Bounds on CHeH⁷⁺ (isosceles triangle with apex angle 120°, R = 0.8 bohr) carried over from other molecules

Two electrons move in the continuum around fixed nuclei: C and H are each a distance R from He, at an angle of 120°, where R = 0.8. In atomic units Ĥ = h₁ + h₂ + 1/r₁₂, with h = −∇²/2 − 6/r_C − 2/r_He − 1/r_H. Energies omit the nuclear repulsion, 2/0.8 + 12/0.8 + 6/1.3856 ≈ 21.830. The point group is Cs, with C at (0.32, 0, 0), He at (−0.46, −0.19, 0) and H at (−1.01, 0.38, 0). How well do certified results for other charges and sizes bound the energy E of its lowest singlet and triplet, with no new integral?

Bounds are rounded outwards (lower ones down, upper ones up), with L/κ and its weighted sum rounded down and the cost of missing charge up. Percentages come from the printed numbers.

Let another molecule have the certified lower bound L, and fit on some of these centres when enlarged κ times. Scaling gives κT − ΣZ/r + 1/r₁₂ ≥ L/κ with its charges Z, where T is the kinetic energy. From a library of solved molecules of comparable charge and size, a linear program picks some, with weights w that use no more repulsion than Ĥ has (Σw ≤ 1), and leave a share t = 1 − Σwκ ≥ 0 of T. If charges totalling z are missing once w is rounded down, they and tT are bounded like a hydrogenic atom, which costs z²/t for singlets and 5z²/(8t) for triplets. Then E is at least Σ wL/κ less that cost. Each row names a molecule, its charges and the centres that it is put on, and κ is the first two centres' distance here over that in the molecule (rounded up if irrational).

singlets of diatomics | L | κ | Z at C | Z at He | Z at H | L/κ | w
BeHe⁴⁺ (4, 2) on C, He | −16.921 | 0.8/1.25 = 0.64 | 4 | 2 | 0 | −26.440 | 0.512
OLi⁹⁺ (8, 3) on C, He | −69.275 | 0.8/0.6 = 4/3 | 8 | 3 | 0 | −51.957 | 0.272
OC¹²⁺ (8, 6) on C, H | −71.215 | 1.385641/1 ≈ 1.38565 | 8 | 0 | 6 | −51.395 | 0.136
ON¹³⁺ (8, 7) on C, H | −73.250 | 1.385641/1 ≈ 1.38565 | 8 | 0 | 7 | −52.864 | 0.025
FLi¹⁰⁺ (9, 3) on C, He | −87.674 | 0.8/0.5 = 1.6 | 9 | 3 | 0 | −54.797 | 0.051
weighted sum |  | 59702179/60000000 | 5.971 | 1.993 | 0.991 | −38.7756 | 0.996

With z = 0.029 + 0.007 + 0.009 and t = 297821/60000000, E ≥ −38.7756 − 0.4080 = −39.1836.

singlets of up to three centres | L | κ | Z at C | Z at He | Z at H | L/κ | w
BeH₂⁴⁺ (4, 1, 1) on C, He, H | −16.201 | 0.8/1.25 = 0.64 | 4 | 1 | 1 | −25.315 | 0.231
BeHe⁴⁺ (4, 2) on C, He | −16.921 | 0.8/1.25 = 0.64 | 4 | 2 | 0 | −26.440 | 0.288
OLi⁹⁺ (8, 3) on C, He | −69.275 | 0.8/0.6 = 4/3 | 8 | 3 | 0 | −51.957 | 0.288
ON¹³⁺ (8, 7) on C, H | −73.250 | 1.385641/1 ≈ 1.38565 | 8 | 0 | 7 | −52.864 | 0.109
FBe¹¹⁺ (9, 4) on C, He | −91.814 | 0.8/0.5 = 1.6 | 9 | 4 | 0 | −57.384 | 0.081
weighted sum |  | 0.99679585 | 5.981 | 1.995 | 0.994 | −38.8364 | 0.997

With z = 0.019 + 0.005 + 0.006 and t = 0.00320415, E ≥ −38.8364 − 0.2809 = −39.1173. From above, the library's best singlet trial function for this shape, that of BeH₂⁴⁺ (4, 1, 1) on C, He, H, with κ = 0.64, has T ≤ 13.597, 1/r₁₂ ≤ 2.182 and Σ1/r ≥ 7.351 at C, 1.637 at He and 0.934 at H, so E ≤ 13.597/0.64² + (2.182 − 6·7.351 − 2·1.637 − 0.934)/0.64 ≤ −38.885.

triplets of diatomics | L | κ | Z at C | Z at He | Z at H | L/κ | w
LiHe³⁺ (3, 2) on C, He | −9.062 | 0.8/1.5 = 8/15 | 3 | 2 | 0 | −16.992 | 0.102
BeHe⁴⁺ (4, 2) on C, He | −13.829 | 0.8/1.25 = 0.64 | 4 | 2 | 0 | −21.608 | 0.333
NLi⁸⁺ (7, 3) on C, H | −36.547 | 1.385641/1.25 ≈ 1.10852 | 7 | 0 | 3 | −32.970 | 0.333
NBe⁹⁺ (7, 4) on C, He | −48.038 | 0.8/0.6 = 4/3 | 7 | 4 | 0 | −36.029 | 0.026
FB¹²⁺ (9, 5) on C, He | −77.693 | 0.8/0.5 = 1.6 | 9 | 5 | 0 | −48.559 | 0.204
weighted sum |  | 74829287/75000000 | 5.987 | 1.994 | 0.999 | −30.7505 | 0.998

With z = 0.013 + 0.006 + 0.001 and t = 170713/75000000, E ≥ −30.7505 − 0.1099 = −30.8604.

triplets of up to three centres | L | κ | Z at C | Z at He | Z at H | L/κ | w
BHeH⁶⁺ (5, 1, 2) on C, He, H | −20.456 | 0.8/1 = 0.8 | 5 | 1 | 2 | −25.570 | 0.25
BHeH⁶⁺ (5, 2, 1) on C, He, H | −21.638 | 0.8/1 = 0.8 | 5 | 2 | 1 | −27.048 | 0.5
FLi¹⁰⁺ (9, 3) on C, He | −64.218 | 0.8/0.5 = 1.6 | 9 | 3 | 0 | −40.137 | 0.25
weighted sum |  | 1 | 6 | 2 | 1 | −29.9508 | 1

No charge is missing, so E ≥ −29.9508. From above, the library's best triplet trial function for this shape, that of BHeH⁶⁺ (5, 2, 1) on C, He, H, with κ = 0.8, has T ≤ 16.371, 1/r₁₂ ≤ 1.013 and Σ1/r ≥ 6.138 at C, 3.368 at He and 1.591 at H, so E ≤ 16.371/0.8² + (1.013 − 6·6.138 − 2·3.368 − 1.591)/0.8 ≤ −29.597.

Solving this system directly shows the losses. In brackets is each bound's distance from the direct upper bound, relative to the ionization energy (the ion's ground energy, from a separate trial function, less this level's upper bound: −21.249 + 38.921 = 17.672 for ¹A′, −21.249 + 29.719 = 8.470 for ³A′):

spin | direct enclosure | direct, without electron repulsion | carried lower bounds | carried upper bound
singlet | [−38.9213702, −38.9213172] | −42.502 (20%) | −39.1836 (1.5%), −39.1173 (1.1%) | −38.885 (0.21%)
triplet | [−29.720436, −29.719947] | −31.011 (15%) | −30.8604 (13%), −29.9508 (2.7%) | −29.597 (1.5%)

The carried bounds alone put the triplet at least 8.9342 above the singlet.